Two coupled potential curves

A particle on the line with two internal states has H = −d²/dx² + [[V₁, C], [C, V₂]] (ħ²/2m = 1), with V₁ = x² + x, V₂ = x² − 2x and C = x. Enclose its lowest energy E₀.

Bounds are rounded outwards (lower ones down, upper ones up). Gaps and percentages come from the rounded numbers as printed.

Each channel obeys −d²/dx² ≥ W′ − W² with a W of its own. So with Uᵢ = Vᵢ + Wᵢ′ − Wᵢ², H ≥ E if U₁ > E and (U₁ − E)(U₂ − E) ≥ C² everywhere.

Take W₁ = W₂ = x/2 − 1/2, and E = −1. Then
  U₁ − E = 3x²/4 + 3x/2 + 5/4 = (3/4)(x + 1)² + 1/2
  U₂ − E = 3x²/4 − 3x/2 + 5/4
  (U₁ − E)(U₂ − E) − C² = 9x⁴/16 − 11x²/8 + 25/16 = (9/16)(x² − 5/3)² + x²/2
so E₀ ≥ −1.

Take W₁ = 2x/5 and W₂ = 4x/5 − 1, and E = −2/3. Then
  U₁ − E = 21x²/25 + x + 16/15 = (21/25)(x + 25/42)² + 323/420
  U₂ − E = 9x²/25 − 2x/5 + 7/15
  (U₁ − E)(U₂ − E) − C² = 189x⁴/625 + 3x³/125 − 78x²/125 + x/25 + 112/225 = (189/625)(x² + 5x/126 − 5/4)² + (63/1300)(x + 13/18)² + 5669x²/68250
so E₀ ≥ −2/3 > −0.6667.

Upper bound. Put exp(−a(x − bᵢ)²/2) in channel i, with overlap exp(−a(b₁ − b₂)²/4). For a = 1, b₁ = 5/4 and b₂ = 5/4, the channels' energies are 1/2 + 1/2 + 45/16 = 61/16 and 1/2 + 1/2 − 15/16 = 1/16, and their coupling is 5/4. So E₀ ≤ 31/16 − √((15/8)² + 25/16) = 31/16 − 5√13/8 < −0.3159.

So −0.6667 ≤ E₀ ≤ −0.3159, a gap of 35% of the height above the lower adiabatic curve's minimum (1.00). Numerically (uncertified) E₀ ≈ −0.32569. On the same scale the lower bounds −1.0000 and −0.6667 miss it by 67% and 34%, and the upper by 0.98%.